Using the spin of an open shell in a 2-RDM bound: 6 electrons in 6 orbitals of AlAs at 2.55 Å

AlAs, with its nuclei 2.55 Å apart along z. We keep 6 electrons in 6 localized ROHF/def2-TZVP orbitals of the triplet, and freeze the other 40. Filled in the mean field: 1 = s(Al), 2 = πx(Al–As). Half filled: 3 = σ(Al–As), 4 = py(As). Empty: 5 = πx*(Al–As), 6 = py(Al).

H = Σ h_pq E_pq + ½ Σ (pq|rs)(E_pq E_rs − δ_qr E_ps), where E_pq = a_p†a_q + b_p†b_q, and a and b annihilate up and down electrons. Our bounds are for this finite model, defined by these rounded integrals, with h_pq = h_qp, (pq|rs) = (qp|rs) = (rs|pq) and all others zero. All energies are in millihartree.
h11 = −1633, h22 = −1595, h33 = −1611, h44 = −1612, h55 = −1323, h66 = −1311, h13 = −180, h25 = 58, h46 = 28
(11|11) = 344, (11|22) = 214, (11|33) = 256, (11|44) = 207, (11|55) = 297, (11|66) = 305, (22|22) = 333, (22|33) = 283, (22|44) = 309, (22|55) = 222, (22|66) = 201, (33|33) = 311, (33|44) = 290, (33|55) = 235, (33|66) = 230, (44|44) = 360, (44|55) = 206, (44|66) = 206, (55|55) = 288, (55|66) = 262, (66|66) = 300
(12|12) = 12, (13|13) = 54, (14|14) = 8, (15|15) = 56, (16|16) = 60, (23|23) = 15, (24|24) = 18, (25|25) = 39, (26|26) = 3, (34|34) = 17, (35|35) = 11, (36|36) = 11, (45|45) = 4, (46|46) = 24, (56|56) = 15
(11|13) = −21, (11|25) = 38, (11|46) = 30, (22|13) = 54, (22|25) = −48, (22|46) = −30, (33|13) = 42, (33|25) = −23, (33|46) = −17, (44|13) = 59, (44|25) = −46, (44|46) = −43, (55|13) = −14, (55|25) = 28, (55|46) = 16, (66|13) = −19, (66|25) = 27, (66|46) = 27
(12|15) = 21, (12|23) = 7, (12|35) = −5, (13|25) = −23, (13|46) = −16, (14|16) = 17, (14|34) = 8, (14|36) = −3, (15|23) = 1, (15|35) = −14, (16|34) = 3, (16|36) = −15, (23|35) = −2, (24|26) = −3, (24|45) = −6, (24|56) = 5, (25|46) = 24, (26|45) = 3, (26|56) = 4, (34|36) = −2, (45|56) = 2

How cheaply can we narrow the window on the energy E of the lowest triplet, and how much comes from its spin alone? The variational 2-RDM (two-electron reduced density matrix) lower bound, or bootstrap, is a semidefinite program. Its unknowns are the one- and two-body moments (expectation values), and it minimizes ⟨H⟩ under conditions that the true state meets. The moments that it finds, the minimizer, need not be those of any state. They can be taken real, and averaged over spin rotations and the changes of orbitals' signs that leave H unchanged. For an open shell, averaging over rotations makes the program smaller but the bound weaker. We start with the sum rules ⟨N⟩ = 6, ⟨E_pq N⟩ = 6⟨E_pq⟩ and ⟨S²⟩ = 2, and with ⟨O†O⟩ ≥ 0 for every O that removes two electrons (the P condition), adds two (Q) or moves one (G). Our plan from the start is to take the state with Sz = S in place of the average over rotations. In the first step we compare that with some cheap conditions, and then we set a target for the gap. At each later step we try further conditions, going on to larger ones, up to a limit, if none gains much. We shortlist them by their results, and from that list keep the cheapest that meets the target, or else the cheapest that gains at least half as much as the best.

For orbital 1, say, α1 = a1†a1, β1 = b1†b1, α1′ = 1 − α1, n1 = E11, m1 = 2 − n1, q1 = n1 − 1, S1 is its spin, and z1, s1 and d1 project on zero, single and double occupation. A configuration lists the number of electrons in each orbital. The upper bound comes from a trial state, here the lowest triplet eigenvector, at −5920.344. Its main configurations, with their weights rounded down, are 212100 94.1%, 202110 1.6%, 012102 1.2%, 012120 1.0%, 111102 0.47%, 111120 0.41%. Numbers are computed in floating point unless they are called proved. Proved bounds are rounded outwards. Unproved energies and gains can be off by 1 in their last digit, as we round them so that they add up. Working uses the printed numbers, an expectation value given without working uses the unrounded moments, and a 0 may be a small number rounded.

Step 1. P, Q and G give −5930.383, which leaves a gap of 10.039. We show a few of the moments, rounded, in units of 10⁻⁴. We mostly pick ones that differ a lot from the trial state's, or that a test below depends on.
moment | meaning | trial state | minimizer
m3 | holes in σ(Al–As) | 152 | 4802
q2 | excess electrons in πx(Al–As) | −138 | 2315
m3n5 | holes in σ(Al–As) times electrons in πx*(Al–As) | 140 | 1095
m3n6 | holes in σ(Al–As) times electrons in py(Al) | 154 | 1108
S2·S3 | spin correlation of πx(Al–As) and σ(Al–As) | 0 | 696
S3·S4 | spin correlation of σ(Al–As) and py(As) | −1 | 858
E52E64 | electrons from πx(Al–As) to πx*(Al–As) and from py(As) to py(Al) | −164 | −2420
Against the trial state, the minimizer changes the terms of H that move no electrons by +29.49. Among the others, it saves most on moving two electrons from πx(Al–As) and py(As) to πx*(Al–As) and py(Al) (−10.12), then an electron from s(Al) to σ(Al–As) (−7.79), then an electron from py(As) to py(Al) (−5.46).

In this step we search separately for inequalities that involve the total spin, and reserve up to two numbered tests for them, even if other kinds of test promise more. To find the other numbered tests, we scan thousands of simple inequalities at the minimizer, and pick a few that it breaks, favouring short ones with a large estimated gain. For contrast, we sometimes add one that it meets.

(1) While σ(Al–As) holds one electron, the other orbitals have spin ½ or 3/2, to make 1 in all. Then S3·S = ½(S² + S3² − (S − S3)²) is 1 or −½. So S3·S ≤ s3.
⟨S3·S⟩ = ⟨¾ s3 + S1·S3 + S2·S3 + S3·S4 + S3·S5 + S3·S6⟩ = ¾(4726) + 28 + 696 + 858 + 23 + 19 = 5168.5
⟨s3 − S3·S⟩ = 4726 − 5168.5 = −442.5, which is impossible. The trial state gives 101. Mixing in 442.5/543.5 ≈ 81% of the trial state would repair it, so alone it can close at most that much of the gap.

(2) Let T = S1 + S3, the spin of s(Al) and σ(Al–As), and R = S − T. They must couple to spin 1, so T·S = ½(S² + T² − R²) is 0 if T² = 0, and otherwise has these ranges: T² = ¾, −½ to 1; T² = 2, −1 to 2. So 4 T² − 3 T·S ≥ 0.
⟨T²⟩ = ⟨¾ s1 + ¾ s3 + 2 S1·S3⟩ = ¾(220) + ¾(4726) + 2(28) = 3765.5
⟨T·R⟩ = ⟨S1·S2 + S1·S4 + S1·S5 + S1·S6 + S2·S3 + S3·S4 + S3·S5 + S3·S6⟩ = −40 + (−66) + 31 + 44 + 696 + 858 + 23 + 19 = 1565
With T·S = T² + T·R, ⟨4 T² − 3 T·S⟩ = ⟨T² − 3 T·R⟩ = 3765.5 − 3(1565) = −929.5, which is impossible. The trial state gives 22.8.

(3) An odd number of electrons in s(Al), πx*(Al–As) and py(Al) leaves a net spin. With Y = m1 + 2 m3 − n5 − n6 − 1 and T = S1 − S5 − S6, Y + 2Tz is odd, so its square is at least 1, and averaging over rotations gives 3Y² + 4T² ≥ 3.
⟨Y²⟩ = ⟨1 − m1 + 3 n5 + 3 n6 + 2 z1 + 8 z3 + 2 d5 + 2 d6 + 4 m1m3 − 2 m1n5 − 2 m1n6 − 4 m3n5 − 4 m3n6 + 2 n5n6⟩ = 10000 − 1087 + 3(959) + 3(1024) + 2(434) + 8(38) + 2(420) + 2(374) + 4(458) − 2(1215) − 2(1278) − 4(1095) − 4(1108) + 2(670) = 6996
⟨T²⟩ = ⟨¾ s1 + ¾ s5 + ¾ s6 − 2 S1·S5 − 2 S1·S6 + 2 S5·S6⟩ = ¾(220) + ¾(119) + ¾(277) − 2(31) − 2(44) + 2(16) = 344
⟨3Y² + 4T² − 3⟩ = 3(6996) + 4(344) − 30000 = −7636, which is impossible. The trial state gives 2311.

Erdahl's T1 condition is ⟨O†O + OO†⟩ ≥ 0 for any sum O of products of three annihilators. The three-body terms cancel. T2 is like T1, but for products of a creator followed by two annihilators. Braces limit O to some orbitals. Three sets in braces give the orbitals for each of O's three factors. We can ask that a few orbitals have a positive reduced density matrix, with only the electron numbers and spins that the other orbitals can complete. Its higher moments are new unknowns, shared with any other condition on those orbitals.
A condition's cost is its number of Lagrange multipliers: one for an equation or inequality, and r(r + 1)/2 for each spin block with r rows, which makes 2034 for P, Q and G. Its least eigenvalue is that of its matrix at the current minimizer, in the moments' units, with a row for each distinct product of operators. Its gain is the rise in the bound when we add it and solve again. A density matrix has a row for each allowed state. Higher moments are chosen to make the least eigenvalue as large as possible, even where kept conditions share them.
Instead of averaging over rotations, we can take the member |ψ⟩ of the multiplet with Sz = S. Its up and down moments are then separate unknowns, the sum rules say that N↑ − 4, N↓ − 2 and S₊ = Σ a_p†b_p annihilate it, and each block has one change in Sz instead of one spin.
To search for good orbitals for a type of condition, we estimate the gains of many choices, solve with up to three of the most promising, and list the best. Other candidates may just take the orbitals of a numbered test. In all we solve with 13 conditions, and list 10.
condition | cost | least eigenvalue | gain
(1) alone | 1 | – | 0.731
(2) alone | 1 | – | 0.235
(1) for every choice of orbitals | 6 | – | 0.731
(2) for every choice of orbitals | 15 | – | 0.246
density matrices of {1,4,6}, {2,5,6} and {4,5,6} | 309 | −16 | 2.725
density matrix of {1,3,5,6} | 813 | −7.8 | 2.664
density matrix of {2,4,5,6} | 813 | −11 | 6.725
T1 on {1,2,4,5,6} | 875 | −214 | 2.581
T2 on {2,4,5,6}†{5,6}{2,4,5} | 1200 | −203 | 2.800
P, Q and G for Sz = S | 5772 | – | 7.420
Taking Sz = S gains most in this table, but we put a low cap on the others' cost. Adding all of T1 instead would gain 5.779 at a cost of 2695. As planned, we take Sz = S from now on, and the gap falls to 2.619. We set a target of 0.3.

Step 2.
moment | meaning | trial state | minimizer
m3 | holes in σ(Al–As) | 152 | 1693
q4 | excess electrons in py(As) | 6 | 385
m3q4 | holes in σ(Al–As) times excess electrons in py(As) | 5 | 415
α2 − β2 | spin density of πx(Al–As) | 9798 | 8808
α3 − β3 | spin density of σ(Al–As) | −2 | 1534

The negative eigenvalues of the whole T1 matrix, over spin orbitals, add up to −1590 in those units, with most weight on products of the orbitals 156 (16%), 136 (5%), 135 (5%) and 166 (5%). Those of T2 add up to −6067, led by 1†15 (4%), 1†16 (4%), 1†13 (4%) and 5†16 (3%).

(4) This tests the amplitude for moving two electrons from σ(Al–As) and py(As) to s(Al) and py(Al) with the T1 operators u = b3a4b4, v = b1b4a6 and w = b3a4b6, writing (u,v) for ⟨u†v + vu†⟩.
(u,u) = ⟨β3α4β4 + β3′α4′β4′⟩ = ⟨β3′ − β3′α4 − β3′β4 + α4β4⟩ = 1614 − 1520 − 505 + 413 = 2
(v,v) = ⟨β1β4α6 + β1′β4′α6′⟩ = ⟨β1′ − β1′β4 − β1′α6 + β4α6⟩ = 435 − 94 − 292 + 98 = 147
(w,w) = ⟨β3α4β6 + β3′α4′β6′⟩ = ⟨β3′ − β3′α4 − β3′β6 + α4β6⟩ = 1614 − 1520 − 188 + 289 = 195
(u,v) = ⟨−a6†b1†b3a4⟩ = 80
(u,w) = ⟨−b6†b4β3′ + b6†b4α4⟩ = −172 + 241 = 69
(v,w) = 0
For O = 2u − v − w, (O,O) = 4(2) + 147 + 195 − 4(80) − 4(69) + 2(0) = −246, which is impossible. The trial state gives 168. So alone it can close at most 246/414 ≈ 59% of the gap.

(5) The spin of py(Al) can couple to s(Al) only while that holds one electron, and S1·S6 is −¾ in a singlet and ¼ in a triplet. So S1·S6 ≤ ¼ s1.
⟨¼ s1 − S1·S6⟩ = ¼(128) − 28 = 4, so it holds. The trial state gives 24.7.

(6) This tests the amplitude for moving an electron from py(As) to py(Al) with the T2 operators u = a1†a4b4, v = a1†a4b6 and w = a6†b3a4.
(u,u) = ⟨α1′α4β4 + α1α4′β4′⟩ = ⟨1 − α1′ − α4 − β4 + α1′α4 + α1′β4 + α4β4⟩ = 10000 − 360 − 9863 − 523 + 309 + 45 + 413 = 21
(v,v) = ⟨α1′α4β6 + α1α4′β6′⟩ = ⟨1 − α1′ − α4 − β6 + α1′α4 + α1′β6 + α4β6⟩ = 10000 − 360 − 9863 − 314 + 309 + 192 + 289 = 253
(w,w) = ⟨β3α4α6′ + β3′α4′α6⟩ = ⟨α4 − β3′α4 + β3′α6 − α4α6⟩ = 9863 − 1520 + 182 − 231 = 8294
(u,v) = ⟨−b6†b4 + b6†b4α1′ + b6†b4α4⟩ = −195 + 65 + 241 = 111
(u,w) = ⟨a6†b4†b3a1⟩ = −248
(v,w) = ⟨a6†b6†b3a1⟩ = 408
For O = 19u − 9v + w, (O,O) = 361(21) + 81(253) + 8294 − 342(111) + 38(−248) − 18(408) = −18362, which is impossible. The trial state gives 10663. So alone it can close at most 18362/29025 ≈ 63% of the gap.

Spin-resolved P, Q and G count only the part of O|ψ⟩ whose spin equals its Sz = M ≥ 0. With O′ = [S₊, O] and O″ = [S₊, O′], its squared norm is ⟨O†O⟩ − ⟨O′†O′⟩/(2M + 2) + ⟨O″†O″⟩/(2(2M + 2)(2M + 3)).
We solve with 21 conditions, and list 12. From a long list like this one we also drop some at random, but never the best of all.
condition | cost | least eigenvalue | gain
(6) alone | 1 | – | 0.053
(4) alone | 1 | – | 0.050
(6) with any coefficients | 6 | −41 | 0.053
T2 on {1,2} | 116 | 32 | 0.000
T2 on {1,3}†{1}{2,5} | 176 | −30 | 0.026
density matrix of {2,5,6} | 205 | – | 0.186
T1 on {1,2,5,6} | 620 | −59 | 0.409
spin-resolved Q | 906 | −14 | 0.030
spin-resolved P | 906 | −29 | 0.034
T1 on {4,5,6}{1,3,4,6}{1,3,5,6} | 2462 | −66 | 0.593
T1 on {1,2,4,5,6} | 2660 | −92 | 1.283
spin-resolved G | 3960 | −109 | 0.376
We keep T1 on {1,2,4,5,6}, and the gap falls to 1.336.

Step 3.
moment | meaning | trial state | minimizer
m3 | holes in σ(Al–As) | 152 | 740
z3 | σ(Al–As) empty | 27 | 69
α2 − β2 | spin density of πx(Al–As) | 9798 | 9450
α3 − β3 | spin density of σ(Al–As) | −2 | 536
E31 | an electron from s(Al) to σ(Al–As) | 286 | 370

The negative eigenvalues of T1 add up to −425, led by 156 (12%), 136 (10%), 135 (9%) and 116 (8%). Those of T2 add up to −1900, led by 1†13 (5%), 6†15 (4%), 5†16 (4%) and 1†15 (3%).

(7) X = β1′ + β3′ − α1′ − α3′ takes integer values, so X(X − 1) ≥ 0.
⟨½X(X − 1)⟩ = ⟨α1′ + α3′ − α1′β1′ + α1′α3′ − β1′α3′ − α1′β3′ + β1′β3′ − α3′β3′⟩ = 344 + 102 − 292 + 5 − 61 − 131 + 60 − 69 = −42, which is impossible. The trial state gives 3.6.

T2′ extends T2 by letting each of its two squares add its own single annihilators, on any of the same orbitals, to O. A triangle inequality says that the probabilities of an occupation pattern on three spin orbitals and of its opposite have a nonnegative sum.
We solve with 18 conditions, and list 12.
condition | cost | least eigenvalue | gain
(7) alone | 1 | – | 0.040
density matrix of {1,3} | 26 | – | 0.042
density matrix of {1,3,6} | 205 | – | 0.086
all triangle inequalities | 880 | −19 | 0.012
spin-resolved Q | 906 | −7.3 | 0.010
spin-resolved P | 906 | −1.2 | 0.007
T2 on {1,2,3} | 1422 | −45 | 0.052
T1 on {4,5,6}{1,3,4,6}{1,3,5,6} | 2462 | −30 | 0.148
T1 on {1,2,3,5,6} | 2660 | −33 | 0.186
spin-resolved G | 3960 | −28 | 0.161
all of T1 | 8610 | −44 | 0.750
T2′ on {1,2,3,5,6}†{1,5}{2,3,5,6} | 15780 | −62 | 0.236
We keep all of T1, and the gap falls to 0.586.

Step 4.
moment | meaning | trial state | minimizer
m3 | holes in σ(Al–As) | 152 | 483
q2 | excess electrons in πx(Al–As) | −138 | 14
α2 − β2 | spin density of πx(Al–As) | 9798 | 9617
α3 − β3 | spin density of σ(Al–As) | −2 | 305
E31 | an electron from s(Al) to σ(Al–As) | 286 | 324
Against the trial state, the minimizer changes the terms of H that move no electrons by +2.76. Among the others, it saves most on moving an electron from s(Al) to σ(Al–As) (−0.76), then two electrons from πx(Al–As) and py(As) to πx*(Al–As) and py(Al) (−0.76), then an electron from py(As) to py(Al) (−0.50).

The negative eigenvalues of T2 add up to −388, led by 1†13 (6%), 1†15 (5%), 1†16 (4%) and 5†15 (3%).

We solve with 12 conditions, and list 10.
condition | cost | least eigenvalue | gain
density matrix of {1,3,4} | 205 | – | 0.001
all triangle inequalities | 880 | 4.8 | 0.000
spin-resolved P | 906 | −0.40 | 0.003
spin-resolved Q | 906 | −0.45 | 0.003
spin-resolved G | 3960 | −2.6 | 0.045
T2 on {1,2,3,5}†{1,2,3}{1,2,3,5} | 7740 | −12 | 0.043
T2 on {1,3,4,6} | 8432 | −10 | 0.037
T2′ on {1,2,3,5,6}†{1,5}{2,3,5,6} | 15780 | −9.8 | 0.030
T2′ on {1,3,5,6}†{1,2,5,6}{1,3,4,5,6} | 40248 | −30 | 0.278
T2 on {1,3,4,6}†{1,2,3,4,5,6}{1,2,3,4,5,6} | 45480 | −19 | 0.122
We keep T2′ on {1,3,5,6}†{1,2,5,6}{1,3,4,5,6}, and the gap falls to 0.308.

Step 5.
moment | meaning | trial state | minimizer
m3 | holes in σ(Al–As) | 152 | 383
q2 | excess electrons in πx(Al–As) | −138 | −19
α2 − β2 | spin density of πx(Al–As) | 9798 | 9661
α3 − β3 | spin density of σ(Al–As) | −2 | 209
E31 | an electron from s(Al) to σ(Al–As) | 286 | 319

The negative eigenvalues of T2 add up to −122, led by 1†13 (5%), 6†46 (4%), 1†16 (3%) and 6†16 (3%).

condition | cost | least eigenvalue | gain
all triangle inequalities | 880 | 2.4 | 0.000
spin-resolved P | 906 | −1.5 | 0.002
spin-resolved Q | 906 | −0.28 | 0.001
spin-resolved G | 3960 | −1.3 | 0.020
T2 on {1,2,4,5,6} | 33350 | −4.8 | 0.026
T2 on {1,3,4,6}†{1,2,3,4,5,6}{1,2,3,4,5,6} | 45480 | −3.6 | 0.013
T2 on {1,2,3,4,5,6}†{2,4,5,6}{1,2,4,5,6} | 45480 | −4.9 | 0.032
The last addition has cut the gain of T2 on {1,3,4,6}†{1,2,3,4,5,6}{1,2,3,4,5,6} from 0.122 to 0.013. We keep spin-resolved G, and the gap falls to 0.288.

That meets the target. All three spin-resolved conditions, in place of our additions, would leave 2.222. Leaving out each addition in turn would lose 0.000, 0.112, 0.253 and 0.020. So T1 on {1,2,4,5,6}, the costliest that the target can spare, could now be dropped, which would save 2660 and leave a gap of 0.288. For comparison, P, Q and G for Sz = S would leave 0.586 with all of T1 at a cost of 8610, or 0.041 with all of T2′ at a cost of 109632.

For the conditions that we kept, the Lagrange multipliers write H as a constant plus terms with nonnegative expectation values (a sum-of-squares certificate, too long to print). Rounding them and the trial state, checking in exact arithmetic and rounding the result outwards proves −5920.633 ≤ E ≤ −5920.344.
Evaluating the certificate in the trial state shows where the remaining gap is, rounded so as to add up: 0.008 in P, 0.015 in Q, 0.006 in G, 0.061 in all of T1, 0.105 in T2′ on {1,3,5,6}†{1,2,5,6}{1,3,4,5,6} and 0.093 in spin-resolved G. The other condition has under 0.001.